A moment hierarchy for spins 5/2 on a triangulated polyhedron with 14 vertices

All 14 sites have spin s = 5/2. H = Σ J Sᵢ·Sⱼ over 36 bonds:
J = 1 on the path 1–2–…–14, 1–3, 1–4, 1–5, 2–5, 2–6, 2–7, 3–7, 3–8, 4–8, 4–9, 5–9, 6–9, 6–10, 6–14, 7–12, 7–14, 8–11, 8–12, 9–11, 10–13, 10–14, 11–13, 12–14
It has 7.8×10¹⁰ states and 16 site symmetries. Enclose its ground-state energy E₀.

Bounds are rounded outwards (lower ones down, upper ones up). Gaps and percentages come from the printed bounds.

Luttinger–Tisza. The matrix J has det(x − J) = x²(x + 2)⁶(x − 2)²(x² − 2x − 4)(x² − 6x + 4). Its lowest eigenvalue is −2 (6-fold), so J + μ ⪰ 0 for μ = 2. Then H + ½Σ μSᵢ² is a sum of squares, and E₀ ≥ −½Σ μ s(s+1) = −½(14×2×8.75) ≥ −122.50. With s² instead, unentangled states have ⟨H⟩ ≥ −87.50.

Or split H into solvable pieces and their symmetry images, and add up the minima. S(A) sums the spins on the sites A:
  0.25 S(1,2,3)² ≥ 0.25×(1/2)×(3/2) = 0.1875 [8 images]
  0.25 S(2,3,7)² ≥ 0.25×(1/2)×(3/2) = 0.1875 [8 images]
  0.25 S(2,6,7)² ≥ 0.25×(1/2)×(3/2) = 0.1875 [8 images]
Pairs in several pieces get their full J: 2×0.5 = 1 on 1–2, 2–3, 2–6, 6–7 (and pairs equivalent by symmetry). Subtract the squares' s(s+1) terms, 18×8.75 = 157.5. So E₀ ≥ 8×0.1875 + 8×0.1875 + 8×0.1875 − 157.5 = −153.

From above, couple spins of sizes a and b to c (a ⊗ b → c), step by step. In a coupled state Sᵢ acts as gᵢS(A) (projection theorem), with g = 1 at first. Joining A to B adds the energy K times the product S(A)·S(B), where K = Σ J gᵢgⱼ over the bonds between them:
  Align S(2,4) to 5: g = 1/2.
  Align S(3,5) to 5: g = 1/2.
  Align S(6,8) to 5: g = 1/2.
  Align S(7,9) to 5: g = 1/2.
  Align S(10,12) to 5: g = 1/2.
  Align S(11,14) to 5: g = 1/2.
  S(6,8) with S(7,9), 5 ⊗ 5 → 1: product (2 − 30 − 30)/2 = −29, K = 4×1×(1/2)×(1/2) = 1, energy −29; g scales by 1/2 and 1/2.
  S(6,7,8,9) with S₁₃, 1 ⊗ 5/2 → 7/2: product (15.75 − 2 − 8.75)/2 = 2.5, K = 0, energy 0; g scales by (2 + 2.5)/15.75 = 2/7 and 5/7.
  S₁ with S(2,4), 5/2 ⊗ 5 → 9/2: product (24.75 − 8.75 − 30)/2 = −7, K = 2×1×(1/2) = 1, energy −7; g scales by (8.75 − 7)/24.75 = 7/99 and 92/99.
  S(10,12) with S(11,14), 5 ⊗ 5 → 3: product (12 − 30 − 30)/2 = −24, K = 4×1×(1/2)×(1/2) = 1, energy −24; g scales by 1/2 and 1/2.
  S(6,7,8,9,13) with S(10,11,12,14), 7/2 ⊗ 3 → 1/2: product (0.75 − 15.75 − 12)/2 = −13.5, K = 8×1×(1/14)×(1/4) + 4×1×(1/4)×(5/7) = 6/7, energy −81/7; g scales by (15.75 − 13.5)/0.75 = 3 and −2.
  S(1,2,4) with S(3,5), 9/2 ⊗ 5 → 1/2: product (0.75 − 24.75 − 30)/2 = −27, K = 2×1×(7/99)×(1/2) + 4×1×(46/99)×(1/2) = 1, energy −27; g scales by (24.75 − 27)/0.75 = −3 and 4.
  S(1…5) with S(6…14), 1/2 ⊗ 1/2 → 0: product (0 − 0.75 − 0.75)/2 = −0.75, K = 4×1×(−46/33)×(3/14) + 4×1×(3/14)×2 = 40/77, energy −30/77.
So E₀ ≤ −29 − 7 − 24 − 81/7 − 27 − 30/77 = −7620/77, with S = 0.

Matrix-product states of spin 0 keeping 10, 30, 100 and 300 multiplets (49 s) certify E₀ ≤ −101.91, −103.79, −104.46 and −104.65. From below, minimize ⟨H⟩ over moments that obey ⟨O†O⟩ ≥ 0 for O in a growing span of operators, and two commutator conditions that any ground state meets. Quadratics are Sᵢ·Sⱼ, Sᵢ×Sⱼ and the symmetric traceless tensors SᵢᵃSⱼᵇ (also with i = j). Gaps are relative to the best trial energy, −104.65:
  the identity and the 14 spins, which is Luttinger–Tisza with the best μ (13 moments, <0.1 s): E₀ ≥ −122.50, gap 17%
  + quadratics on the 36 bonds (177 moments, 0.1 s): E₀ ≥ −109.32, gap 4.5%
  + quadratics on 78 pairs within distance 2 (338 moments, 0.4 s): E₀ ≥ −108.87, gap 4.0%
  + quadratics on all 91 pairs (350 moments, 0.4 s): E₀ ≥ −108.76, gap 3.9%
  + ⟨[H, Sᵢ·Sⱼ×Sₖ]⟩ = 0 (350 moments, 0.3 s): E₀ ≥ −108.64, gap 3.8%
  + ⟨[O†, [H, O]]⟩ ≥ 0 (350 moments, 2 s): E₀ ≥ −108.22, gap 3.4%
  + Sᵢ(Sⱼ·Sₖ) and Sᵢ·Sⱼ×Sₖ on connected sites (3700 moments, 29 s): E₀ ≥ −106.45, gap 1.7%
So −7.604 ≤ E₀/14 ≤ −7.475. Entanglement gains at least −87.5 + 104.65 = 17.15, and the enclosure's width, 1.8, is 10% of that.

The quadratics gain 13.74 in reaching −108.76. That bound falls to −111.83 (22% of the gain lost) without Sᵢ·Sⱼ, falls to −122.18 (98% of the gain lost) without Sᵢ×Sⱼ and barely changes without the tensors.

Uncertified mean ⟨Sᵢ·Sⱼ⟩ in the last relaxation (trial state in brackets), for 73 of the 91 pairs:
  distance 1: −3.58 (−3.55) on 8 pairs like 1–2, −2.41 (−3.53) on 8 pairs like 2–3, −3.32 (−2.15) on 16 pairs like 2–6, −1.36 (−3.39) on 4 pairs like 6–7
  distance 2: 2.85 (2.69) on 8 pairs like 1–6, 3.36 (5.29) on 4 pairs like 2–4, 0.13 (−0.82) on 16 pairs like 2–8
  distance 3: −2.83 (−2.62) on 8 pairs like 1–10
  distance 4: 5.53 (5.14) on 1–13
The pieces' gap of 46% arises as the trial state's unrounded correlations give 0.25 S(1,2,3)² ≈ 1.3 against 0.1875, 0.25 S(2,3,7)² ≈ 2.6 against 0.1875 and 0.25 S(2,6,7)² ≈ 2.7 against 0.1875.

With ⟨H⟩ at most the trial energy, quadratics and commutators certify that in any ground state ⟨Sᵢ·Sⱼ⟩, averaged over the 16 pairs like 2–6, is in [−5.4, −0.82], out of [−8.75, 6.25]. Likewise S(S+1) ≤ 14.8, so the total spin is at most 3.